BeHe₂⁷⁺ as an obtuse triangle: a two-sided bound from Temple's inequality, with the next level bounded by Sturmians

An electron moves around these fixed nuclei, with positions (x, y, z) in bohr:
  1: charge 4 at (−0.03, 0.007, 0)
  2: charge 2 at (0.105, 0.297, 0)
  3: charge 2 at (0.139, −0.356, 0)
E is the ground-state energy. In atomic units, without the constant repulsion between the nuclei, H = −∇²/2 + V, where V is the sum over the nuclei of −(charge)/(distance from the nucleus). Write Δ for ∇².
A variational calculation with many Gaussians gives E ≈ −18.382 (computed). It guides the search, but the proof does not rely on it. The task is to bound E from both sides, without a basis set. Proved bounds are rounded outwards at each step, and the window comes from the printed bounds.

Let E₁ be the next level among states that are even in z, as the lowest one is. On these states (H − E)(H − E₁) ≥ 0, as no level lies between. For a trial state with mean ⟨H⟩ < E₁ and variance σ² = ⟨H²⟩ − ⟨H⟩², that gives
  ⟨H⟩ − σ²/(E₁ − ⟨H⟩) ≤ E ≤ ⟨H⟩ (Temple's inequality).
E₁ may be replaced by a proved lower bound that is still above ⟨H⟩, but not by a variational estimate, which is too high. So first bound E₁ from below.

Let T = (k² − ∇²)/2. By the Birman–Schwinger principle, H has as many levels below −k²/2 as −kT⁻¹V has eigenvalues above k. For one nucleus of charge Z, that operator's eigenvalues are Z/n, and its eigenfunctions are the Sturmians of shell n, which are hydrogen-like orbitals that all have the exponent k. Keep the shells n ≤ N on each nucleus, and raise its other eigenvalues to Z/(N + 1). In the inner product ⟨f|T|g⟩, that gives
  −kT⁻¹V ≤ C + F,
where the number C is the sum of Z/(N + 1) over the nuclei, and F is the sum of Z(1/n − 1/(N + 1)) times the projection on each shell that is kept. F has finite rank, so its eigenvalues are those of a small matrix of the Sturmians' overlaps. These are polynomials times exponentials, such as (1 + kR) exp(−kR) for two 1s Sturmians a distance R apart. If C plus F's second largest eigenvalue on these states is at most k, then E₁ ≥ −k²/2. Each step tries one more shell on each group of nuclei, up to N = 3, and keeps the best if it gains enough. Here are the smallest such k, rounded up, as shells are added, where N is listed for the groups of nuclei {1}, {2} and {3}:
  N | size of the matrix | C | k | F's two largest eigenvalues | −k²/2, rounded down
  1, 1, 1 | 3 | 4.000 | 4.84 | 2.643, 0.833 | −11.8
  2, 1, 1 | 6 | 3.333 | 4.66 | 3.330, 1.325 | −10.9 (kept)
  1, 2, 1 | 6 | 3.667 | 4.68 | 2.957, 1.007 | −11.0
  1, 1, 2 | 6 | 3.667 | 4.76 | 2.898, 1.088 | −11.4
  3, 1, 1 | 12 | 3.000 | 4.64 | 3.664, 1.635 | −10.8
  2, 2, 1 | 9 | 3.000 | 4.51 | 3.650, 1.502 | −10.2 (kept)
  2, 1, 2 | 9 | 3.000 | 4.53 | 3.610, 1.528 | −10.3
  3, 2, 1 | 15 | 2.667 | 4.48 | 3.988, 1.809 | −10.1
  2, 3, 1 | 15 | 2.833 | 4.49 | 3.810, 1.649 | −10.1
  2, 2, 2 | 12 | 2.667 | 4.34 | 3.953, 1.668 | −9.5 (kept)
One more step, not shown, raises the bound by less than 5% of its distance from the computed E, so it is not kept. At k = 4.34, the condition was verified in interval arithmetic, which proves E₁ ≥ −9.5.

Terms that are alike share a coefficient, and are written as sums:
  Σ is over all the nuclei
  Σ_A is over nucleus 1
  Σ_B is over nucleus 2
  Σ_K is over the pair (1, 2), 0.32 apart
  Σ_L is over the pair (1, 3), 0.40 apart
  Σ_M is over the pair (2, 3), 0.65 apart
Inside a sum, a is the electron's distance from the first nucleus and b from the second. So |∇a| = 1 and Δa = 2/a, and c = ∇a·∇b is the cosine of the angle between the directions to the two nuclei. Also r² = x² + y² + z².

Now take ψ = P, with P a combination of Slater-like functions, so that Hψ = VP − ΔP/2. The variance is the mean square of Hψ/ψ − ⟨H⟩, the deviation of the local energy. The tables of regions show where that is large, but do not steer the search. Each round scans a fixed list of functions, with exponents and constants sized from the variational calculation, skipping any that are nearly combinations of those in use. Of the candidates that do not raise ⟨H⟩ too far, it keeps the one that gives the least σ². The others shown are sampled afterwards, favouring a low σ² or ⟨H⟩ but leaving out near-ties with the one kept. These rounds are only computed, and the last state is then treated rigorously.

Using the computed E, draw an exponent at random near 0.9√(−2E), and round it. Start with equal orbitals on all the nuclei, P = Σ(exp(−5.7a)).
Then ⟨H⟩ ≈ −16.5 and σ² ≈ 150. Temple's correction is about 150/7.0 ≈ 21.

Round 1. The variance comes from these regions:
  region | probability | share of σ² | mean deviation there
  within 0.1 of nucleus 1 | 3% | 1% | −4
  within 0.1 of nucleus 2 | 3% | 37% | 29
  within 0.1 of nucleus 3 | 3% | 44% | 36
  in between | 85% | 18% | −2
  over 0.5 from every nucleus | 6% | under 0.5% | −2.1
Some of the candidates have these Laplacians:
  f = Σ_K(exp(−5a − 5b)), Δf = Σ_K((−10/a − 10/b + 50 + 50c) exp(−5a − 5b)).
  f = Σ_K(exp(−4.56a − 1.14b)), Δf = Σ_K((−9.12/a − 2.28/b + 1.2996(17 + 8c)) exp(−4.56a − 1.14b)).
  f = Σ_A(exp(−5.7a)/(0.3 + a)), Δf = Σ_A((−11.4/(a(0.3 + a)) + 32.49/(0.3 + a) − 2/(a(0.3 + a)²) + 11.4/(0.3 + a)² + 2/(0.3 + a)³) exp(−5.7a)).
  f = Σ_M((a − b)² exp(−2.85a − 2.85b)), Δf = Σ_M((4(a − b)/a − 5.7(a − b)²/a − 4(a − b)/b − 5.7(a − b)²/b + 4(1 − c) + 16.245(1 + c)(a − b)²) exp(−2.85a − 2.85b)).
With the coefficients that minimize σ² for each of the 90 candidates, the results include:
  function | its coefficient | ⟨H⟩ | σ²
  Σ_K(exp(−5a − 5b)) | no gain (meaning under about 1%)
  Σ_K(exp(−4.56a − 1.14b)) | 11 | −18.17 | 11.3
  Σ_A(exp(−5.7a)/(0.3 + a)) | 0.11 | −16.93 | 138
  Σ_M((a − b)² exp(−2.85a − 2.85b)) | −11 | −18.22 | 10.7
Keep Σ_M((a − b)² exp(−2.85a − 2.85b)). Rounded, P = Σ(exp(−5.7a)) − 11 Σ_M((a − b)² exp(−2.85a − 2.85b)).
Then ⟨H⟩ ≈ −18.2 and σ² ≈ 11. Temple's correction is about 11/8.7 ≈ 1.3.

Round 2. The variance comes from these regions:
  region | probability | share of σ² | mean deviation there
  within 0.1 of nucleus 1 | 6% | 23% | 3
  within 0.1 of nucleus 2 | 1% | 12% | −2
  within 0.1 of nucleus 3 | 1% | 18% | 4
  in between | 85% | 46% | −0.3
  over 0.5 from every nucleus | 7% | 1% | 0.7
Some of the candidates have these Laplacians:
  f = exp(−5.7√(0.2 + r²)), Δf = (32.49r²/(0.2 + r²) + 5.7r²/((0.2 + r²)√(0.2 + r²)) − 17.1/√(0.2 + r²)) exp(−5.7√(0.2 + r²)).
  f = Σ_A(exp(−5.7a)), Δf = Σ_A((32.49 − 11.4/a) exp(−5.7a)).
  f = Σ_K(exp(−2.85a − 2.85b)), Δf = Σ_K((−5.7/a − 5.7/b + 16.245(1 + c)) exp(−2.85a − 2.85b)).
  f = Σ_B(a² exp(−5.7a)), Δf = Σ_B((6 − 34.2a + 32.49a²) exp(−5.7a)).
With the coefficients that minimize σ² for each of the 89 candidates, the results include:
  function | its coefficient | ⟨H⟩ | σ²
  Σ_K(exp(−4.56a − 1.14b)) | 1.4 | −18.31 | 7.28
  exp(−5.7√(0.2 + r²)) | 1.8 | −18.23 | 6.38
  Σ_A(exp(−5.7a)) | −0.12 | −18.19 | 10.4
  Σ_K(exp(−2.85a − 2.85b)) | 0.89 | −18.26 | 4.61
  Σ_B(a² exp(−5.7a)) | 0.69 | −18.20 | 10.4
Keep Σ_K(exp(−2.85a − 2.85b)). Rounded, P = Σ(exp(−5.7a)) − 12 Σ_M((a − b)² exp(−2.85a − 2.85b)) + 0.9 Σ_K(exp(−2.85a − 2.85b)).
Then ⟨H⟩ ≈ −18.25 and σ² ≈ 4.6. Temple's correction is about 4.6/8.8 ≈ 0.52.

Round 3. The variance comes from these regions:
  region | probability | share of σ² | mean deviation there
  within 0.1 of nucleus 1 | 6% | 4% | within ±0.05
  within 0.1 of nucleus 2 | 2% | 16% | 3
  within 0.1 of nucleus 3 | under 0.5% | 12% | −8
  in between | 86% | 66% | within ±0.05
  over 0.5 from every nucleus | 6% | 2% | 0.6
Some of the candidates have these Laplacians:
  f = Σ_M((b² − a²) exp(−10b)), Δf = Σ_M((20a²/b − 60b − 100a² + 40ac + 100b²) exp(−10b)).
  f = Σ_M(exp(−5.7a − 2.85b)), Δf = Σ_M((−11.4/a − 5.7/b + 8.1225(5 + 4c)) exp(−5.7a − 2.85b)).
  f = Σ_L(exp(−2.85a − 2.85b)), Δf = Σ_L((−5.7/a − 5.7/b + 16.245(1 + c)) exp(−2.85a − 2.85b)).
  f = Σ_L(exp(−4.56a − 1.14b)), Δf = Σ_L((−9.12/a − 2.28/b + 1.2996(17 + 8c)) exp(−4.56a − 1.14b)).
With the coefficients that minimize σ² for each of the 88 candidates, the results include:
  function | its coefficient | ⟨H⟩ | σ²
  Σ_M((b² − a²) exp(−10b)) | 0.054 | −18.268 | 4.54
  Σ_M(exp(−5.7a − 2.85b)) | −1.2 | −18.269 | 3.57
  Σ_L(exp(−2.85a − 2.85b)) | 0.80 | −18.321 | 2.38
  Σ_L(exp(−4.56a − 1.14b)) | 4.6 | −18.358 | 1.41
Keep Σ_L(exp(−4.56a − 1.14b)). Rounded, P = Σ(exp(−5.7a)) − 10 Σ_M((a − b)² exp(−2.85a − 2.85b)) + 3.4 Σ_K(exp(−2.85a − 2.85b)) + 4.6 Σ_L(exp(−4.56a − 1.14b)).
Then ⟨H⟩ ≈ −18.35 and σ² ≈ 1.4. Temple's correction is about 1.4/8.9 ≈ 0.16.

Round 4. The variance comes from these regions:
  region | probability | share of σ² | mean deviation there
  within 0.1 of nucleus 1 | 6% | 23% | 1.5
  within 0.1 of nucleus 2 | 1% | 22% | 2.8
  within 0.1 of nucleus 3 | 1% | 12% | −5
  in between | 86% | 43% | −0.1
  over 0.5 from every nucleus | 6% | under 0.5% | −0.02
Some of the candidates have these Laplacians:
  f = Σ_K(exp(−5.7b)/(0.3 + a)), Δf = Σ_K((−11.4/(b(0.3 + a)) + 32.49/(0.3 + a) − 2/(a(0.3 + a)²) + 11.4c/(0.3 + a)² + 2/(0.3 + a)³) exp(−5.7b)).
  f = Σ_L(exp(−5.7a − 2.85b)), Δf = Σ_L((−11.4/a − 5.7/b + 8.1225(5 + 4c)) exp(−5.7a − 2.85b)).
  f = y² exp(−10√(0.2 + r²)), Δf = (2 + 100r²y²/(0.2 + r²) + 10r²y²/((0.2 + r²)√(0.2 + r²)) − 70y²/√(0.2 + r²)) exp(−10√(0.2 + r²)).
  f = Σ_A(exp(−10a)), Δf = Σ_A((100 − 20/a) exp(−10a)).
  f = y exp(−10√(0.1 + r²)), Δf = (100r²y/(0.1 + r²) + 10r²y/((0.1 + r²)√(0.1 + r²)) − 50y/√(0.1 + r²)) exp(−10√(0.1 + r²)).
With the coefficients that minimize σ² for each of the 87 candidates, the results include:
  function | its coefficient | ⟨H⟩ | σ²
  Σ_K(exp(−5.7b)/(0.3 + a)) | −0.39 | −18.370 | 0.492
  Σ_L(exp(−5.7a − 2.85b)) | −6.3 | −18.372 | 0.626
  exp(−5.7√(0.2 + r²)) | 3.9 | −18.373 | 0.710
  y² exp(−10√(0.2 + r²)) | 150 | −18.366 | 1.15
  Σ_A(exp(−10a)) | −0.20 | −18.366 | 1.06
  y exp(−10√(0.1 + r²)) | 16 | −18.356 | 1.30
Keep Σ_K(exp(−5.7b)/(0.3 + a)). Rounded, P = Σ(exp(−5.7a)) − 7 Σ_M((a − b)² exp(−2.85a − 2.85b)) + 4.7 Σ_K(exp(−2.85a − 2.85b)) + 4.6 Σ_L(exp(−4.56a − 1.14b)) − 0.4 Σ_K(exp(−5.7b)/(0.3 + a)).
Then ⟨H⟩ ≈ −18.370 and σ² ≈ 0.50. Temple's correction is about 0.50/8.9 ≈ 0.056.

Round 5. The variance comes from these regions:
  region | probability | share of σ² | mean deviation there
  within 0.1 of nucleus 1 | 6% | 19% | 0.8
  within 0.1 of nucleus 2 | 1% | 5% | −0.3
  within 0.1 of nucleus 3 | 1% | 13% | −0.4
  in between | 86% | 62% | −0.1
  over 0.5 from every nucleus | 6% | 1% | 0.09
Some of the candidates have these Laplacians:
  f = Σ_L(exp(−5.7b)/(0.3 + a)), Δf = Σ_L((−11.4/(b(0.3 + a)) + 32.49/(0.3 + a) − 2/(a(0.3 + a)²) + 11.4c/(0.3 + a)² + 2/(0.3 + a)³) exp(−5.7b)).
  f = Σ_K(ab exp(−5a − 5b)), Δf = Σ_K((2a/b + 2b/a − 10a(2 + c) − 10b(2 + c) + 2c + 50ab(1 + c)) exp(−5a − 5b)).
  f = Σ_A(a exp(−10a)), Δf = Σ_A((2/a − 40 + 100a) exp(−10a)).
With the coefficients that minimize σ² for each of the 86 candidates, the results include:
  function | its coefficient | ⟨H⟩ | σ²
  Σ_L(exp(−5.7a − 2.85b)) | −3.4 | −18.379 | 0.200
  Σ_M((b² − a²) exp(−10b)) | 0.40 | −18.372 | 0.245
  Σ_L(exp(−5.7b)/(0.3 + a)) | −0.069 | −18.369 | 0.481
  Σ_K(ab exp(−5a − 5b)) | 7.6 | −18.372 | 0.446
  Σ_A(a exp(−10a)) | 0.44 | −18.372 | 0.467
  Σ_A(exp(−5.7a)) | −0.24 | −18.373 | 0.454
Keep Σ_L(exp(−5.7a − 2.85b)). Rounded, P = Σ(exp(−5.7a)) − 2 Σ_M((a − b)² exp(−2.85a − 2.85b)) + 6 Σ_K(exp(−2.85a − 2.85b)) + 10.5 Σ_L(exp(−4.56a − 1.14b)) − 0.45 Σ_K(exp(−5.7b)/(0.3 + a)) − 3.4 Σ_L(exp(−5.7a − 2.85b)).
Then ⟨H⟩ ≈ −18.379 and σ² ≈ 0.21. Temple's correction is about 0.21/8.9 ≈ 0.024.

Round 6. The variance comes from these regions:
  region | probability | share of σ² | mean deviation there
  within 0.1 of nucleus 1 | 6% | 10% | 0.3
  within 0.1 of nucleus 2 | 1% | 1% | 0.32
  within 0.1 of nucleus 3 | 1% | 23% | −0.3
  in between | 86% | 62% | −0.04
  over 0.5 from every nucleus | 6% | 4% | 0.27
Some of the candidates have these Laplacians:
  f = Σ_L((b² − a²) exp(−15b)), Δf = Σ_L((30a²/b − 90b − 225a² + 60ac + 225b²) exp(−15b)).
  f = Σ_K(exp(−1.14a − 4.56b)), Δf = Σ_K((−2.28/a − 9.12/b + 1.2996(17 + 8c)) exp(−1.14a − 4.56b)).
  f = Σ_K(exp(−5.7a)/(1 + b)), Δf = Σ_K((−11.4/(a(1 + b)) + 32.49/(1 + b) − 2/(b(1 + b)²) + 11.4c/(1 + b)² + 2/(1 + b)³) exp(−5.7a)).
  f = Σ_K(a² exp(−5.7b)), Δf = Σ_K((6 − 11.4a²/b + 32.49a² − 22.8ac) exp(−5.7b)).
With the coefficients that minimize σ² for each of the 85 candidates, the results include:
  function | its coefficient | ⟨H⟩ | σ²
  Σ_L(exp(−2.85a − 2.85b)) | 0.57 | −18.3800 | 0.160
  Σ_M((b² − a²) exp(−10b)) | 0.37 | −18.3788 | 0.109
  Σ_L((b² − a²) exp(−15b)) | 0.56 | −18.3795 | 0.120
  Σ_K(exp(−1.14a − 4.56b)) | no gain
  Σ_K(exp(−5.7a)/(1 + b)) | −0.15 | −18.3790 | 0.196
  Σ_K(a² exp(−5.7b)) | no gain
Keep Σ_M((b² − a²) exp(−10b)). Rounded, P = Σ(exp(−5.7a)) − 3.8 Σ_M((a − b)² exp(−2.85a − 2.85b)) + 3.9 Σ_K(exp(−2.85a − 2.85b)) + 5.3 Σ_L(exp(−4.56a − 1.14b)) − 0.44 Σ_K(exp(−5.7b)/(0.3 + a)) − 1.6 Σ_L(exp(−5.7a − 2.85b)) + 0.37 Σ_M((b² − a²) exp(−10b)).
Then ⟨H⟩ ≈ −18.379 and σ² ≈ 0.11. Temple's correction is about 0.11/8.9 ≈ 0.012.
One more round still finds a gain, but only six rounds were planned, so stop here.

For the last state kept, integration with interval arithmetic on boxes, with separate bounds at the nuclei and far away, gives −18.3796 ≤ ⟨H⟩ ≤ −18.3775 and σ² ≤ 0.111. Temple's correction is at most 0.111/8.87 ≤ 0.0126, which proves −18.3922 ≤ E ≤ −18.3775, a window of 0.015.